Ground-state bootstrap of a double well coupled to three harmonic modes

On the whole of ℝ⁴, with ħ = 1, H = ½(p_x² + p_y² + p_z² + p_w²) + V and
  V = 0.25(x² − 1)² + (y − x²/2)² + 2z² + 0.5x²z² + 0.5(w − x)².
Bound the ground energy E₀ on both sides.

Bounds, including derived ones, are rounded outwards (lower ones down, upper ones up). Widths, growth factors and percentages come from the printed numbers, and keep two significant digits.

Expanded, V = 0.5x⁴ + 0.5x²z² − x²y − xw + y² + 2z² + 0.5w² + 0.25. The ground state is invariant under z → −z and (x, w) → (−x, −w). The partial derivatives of V are
  V_x = 2x³ + xz² − 2xy − w
  V_y = −x² + 2y
  V_z = x²z + 4z
  V_w = −x + w
Stationarity, ⟨[H, O]⟩ = 0, gives
  O = xp_x: ⟨p_x²⟩ = 2⟨x⁴⟩ + ⟨x²z²⟩ − 2⟨x²y⟩ − ⟨xw⟩
  O = yp_y: ⟨p_y²⟩ = −⟨x²y⟩ + 2⟨y²⟩
  O = zp_z: ⟨p_z²⟩ = ⟨x²z²⟩ + 4⟨z²⟩
  O = wp_w: ⟨p_w²⟩ = −⟨xw⟩ + ⟨w²⟩
  O = p_y: −⟨x²⟩ + 2⟨y⟩ = 0
  O = xp_w − wp_x: −2⟨x³w⟩ − ⟨xz²w⟩ + 2⟨xyw⟩ − ⟨x²⟩ + ⟨xw⟩ + ⟨w²⟩ = 0
So E₀ = ⟨ε⟩, with ε = 1.5x⁴ + 1.5x²z² − 2.5x²y − 2xw + 2y² + 4z² + w² + 0.25.

Every state has ⟨O†O⟩ ≥ 0, and the ground state also has ⟨O†[H, O]⟩ ≥ 0, as O cannot lower its energy. For O = ∂_x + W, with a polynomial W, these are ⟨P⟩ ≥ 0 and ⟨N⟩ ≥ 0, where
  P = xV_x + W² − W_x, N = ½V_xx − 2WV_x + 0.5|∇W|², and likewise in the other variables.

From below:
  O = ∂_x + 0.88x − 0.59w: P₁ = 2x⁴ + x²z² − 2x²y + 0.7744x² − 2.0384xw + 0.3481w² − 0.88
  O = ∂_y + 1.4y − 0.71x²: P₂ = 0.5041x⁴ − 2.988x²y + 3.96y² − 1.4
  O = ∂_z + 2z: P₃ = x²z² + 8z² − 2
  O = ∂_w − 0.59x + 0.8w: P₄ = 0.3481x² − 1.944xw + 1.64w² − 0.8
  ε − 0.5P₁ − 0.5P₂ − 0.5P₃ − 0.5P₄ = 0.24795x⁴ + 0.5x²z² − 0.006x²y − 0.56125x² − 0.0088xw + 0.02y² + 0.00595w² + 2.79
This equals 2.45 + 0.5x²z² + Σ vᵀGv, where the positive pivots of G's Gaussian elimination show that it is a sum of squares:
  v = (y, x², 1), G = [0.02, −0.003, 0; −0.003, 0.24795, −0.283125; 0, −0.283125, 0.34], pivots ≈ 0.020, 0.25, 0.016
  v = (w, x), G = [0.00595, −0.0044; −0.0044, 0.005], pivots ≈ 0.0060, 0.0017
Hence E₀ ≥ 2.45.

Give weight 1 to x and z and weight 2 to y, w and each momentum. Both conditions, for all O up to a total weight, and stationarity, for products of two such O, form a semidefinite program in the moments. Its least and greatest ⟨H⟩ bound E₀, and its duals are checked exactly. The width between the bounds is relative to the zero-point energy, E₀ − min V ≈ 2.87.

constraints | free moments | lower | upper | width | seconds
⟨V⟩ with position moments only | 11 | 0 | none | — | 0.06
weight 2, without ⟨O†[H, O]⟩ ≥ 0 | 10 | 2.48 | none | — | 0.08
weight 2 (12 operators) | 10 | 2.48 | 3.37 | 0.31 | 0.1
weight 3 (28 operators) | 34 | 2.8653 | 2.934 | 0.024 | 0.3
weight 4 (72 operators) | 86 | 2.872135 | 2.872202 | 2.3×10⁻⁵ | 3
weight 5 (144 operators) | 222 | 2.8721583 | 2.87216062 | 8.1×10⁻⁷ | 33

Trial states give E₀ ≤ 3.00 (Hartree product) and E₀ ≤ 2.8721601 (15 oscillator states a variable). The bootstrap's upper bound passes the first at weight 3.

With constraints left out at weight 4, each bound's distance from the opposite end of the best interval, [2.8721583, 2.8721601], grows by the factor in brackets:

restriction | lower | upper
⟨O†O⟩ only without momenta | 2.66 (×8500) | 2.8742 (×47)
⟨O†O⟩ only to weight 3 | 2.87169 (×19) | 2.8735 (×31)
no O of weight 4 acts on x | 2.8685 (×150) | 2.892 (×450)
no O of weight 4 acts on y | 2.87175 (×16) | 2.8735 (×31)
no O of weight 4 acts on w | 2.87192 (×9.6) | 2.87316 (×23)

The same constraints bound other means. The further columns are uncertified.

mean of | certified at weight 4 | a loose optimum at weight 2, without ⟨O†[H, O]⟩ ≥ 0 | Hartree product state
y | [0.24590, 0.24610] | 0.56 | 0.19
x² | [0.49181, 0.49220] | 1.13 | 0.37
y² | [0.43995, 0.44000] | 0.67 | 0.39
z² | [0.23674, 0.23677] | 0.25 | 0.24
w² | [0.70633, 0.70667] | 1.23 | 0.50
x²y² | [0.27303, 0.27329] | not fixed | 0.14
z²w² | [0.16508, 0.16517] | not fixed | 0.12
y²w² | [0.33913, 0.33934] | not fixed | 0.19
x⁴ | [0.62311, 0.62342] | 1.27 | 0.37

O = 0.74x + w + 0.19xy − 0.06x³ − 0.02xz² has zero mean, ⟨O[H, O]⟩ ≤ 0.76 and ⟨O²⟩ ≥ 1.3706, so E₁ − E₀ ≤ 0.555 (diagonalization gives 0.551). The variance of w is at least 0.706, so the dipole sum rule makes its polarizability at least 4 × 0.706² ≥ 1.993. A Gaussian with variances 0.35, 0.35, 0.24 and 0.5, centred at (0, 0.18, 0, 0), gives E₀ ≤ 3.011, above the best upper bound by 4.8% of the zero-point energy.